Bosons with frustrated hopping on the face-centred cubic lattice at filling 1/3

Each site of the infinite face-centred cubic lattice holds any number of bosons, n = b†b. A site has 12 neighbours.
H = Σ_⟨ij⟩ K_ij + Σ u_i, with K_ij = b_i†b_j + h.c. and u = 8n(n − 1).
Bound e, the lowest energy per site at mean density ⟨n⟩ = 1/3.

Bounds and percentage ranges are rounded outwards (lower ends down, upper ends up). Gaps and other percentages come from the printed numbers.

Anderson's bound writes H as a sum of overlapping cluster Hamiltonians h, each at least its lowest level. A chemical potential handles the density: replacing u by v = u + 12n shifts e by 4. Each h conserves N = Σ n, so small N can be diagonalized (levels at or near the minimum are rounded down, to certified floors). For the tail of large N, h is bounded by a sum of one-site floors, since ±K_ij ≤ n_i + n_j.
A bond has h = K₁₂ + (1/12)(v₁ + v₂). On |0, 2⟩, |1, 1⟩, |2, 0⟩ it is [10/3, √2, 0; √2, 2, √2; 0, √2, 10/3]. For N = 0…2 the lowest levels are 0, −0.0001, 0.558. For whole n the floor is (2/3)n² − (2/3)n ≥ 0 on each end, so h ≥ 0 for all N. So e ≥ −4 + 6 × (−0.0001) ≥ −4.001.

Trial states bound e from above. The best Gutzwiller product of one-site states that was found has probabilities P(0), P(1), … ≈ 0.673, 0.321, 0.006, <0.001, … with |⟨b⟩| = 0.53; its phases are optimized over a 2-site cell. From its unrounded amplitudes, on-site energy 0.103 and hopping −1.119 give e ≤ −1.016. Products of clusters of 2 sites, holding 1/12 of the bonds, give −1.025. Those of 3 and 1 sites, holding 1/8 of the bonds, give −1.027. Those of 4 sites, holding 1/4 of the bonds, give −1.036.

In the table, a cluster's bonds first have equal weights within a class, each with its share of its ends. Then each u, n and bond gets its own weight. The chemical potential is optimized for every entry. Sectors up to the listed N are certified one by one. A 4-clique is four mutually bonded sites, and also counts as two triangles on one bond. Gaps from the reweighted bounds to −1.036 are relative to T = 1.13, the size of the hopping energy in the cluster product.
clusters | sites | N ≤ | states in the largest sector | e ≥ (equal) | e ≥ (reweighted) | gap | seconds
bonds | 2 | 24 | 25 | −4.001 | −4.001 | 262% | 0.2
pairs of adjacent bonds | 3 | 4 | 15 | −4.001 | −4.001 | 262% | 0.07
triangles | 3 | 4 | 15 | −2.001 | −2.001 | 85% | 0.04
4-cliques | 4 | 10 | 286 | −1.334 | −1.334 | 26% | 0.5
two triangles on one bond | 4, 4, 4 | 10 | 286 | −2.172 | −1.334 | 26% | 2

At the optimum the 4-site cluster has N = 0, 1 and 2 with weights 0.03, 0.60 and 0.37, and P(n) ≈ 0.667, 0.333, <0.001, …, against 0.672, 0.322, 0.006, <0.001, … in the cluster product. Thus −1.334 ≤ e ≤ −1.036, and the Gutzwiller bound is too high by 1.7% to 29% of T.

With the hopping scaled by s, using reweighted 4-cliques:
s | e ≥ | Gutzwiller e ≤ | its largest |⟨b⟩|
1/4 | −0.334 | −0.231 | 0.49
1/2 | −0.667 | −0.479 | 0.51
3/4 | −1.001 | −0.741 | 0.52
5/4 | −1.667 | −1.300 | 0.54
3/2 | −2.001 | −1.592 | 0.54
2 | −2.667 | −2.194 | 0.55
As e is concave in s, the true hopping energy at s = 1 is at least (−2.667 + 1.036)/1 = −1.631 and at most (−1.036 + 0.334)/0.75 = −0.936.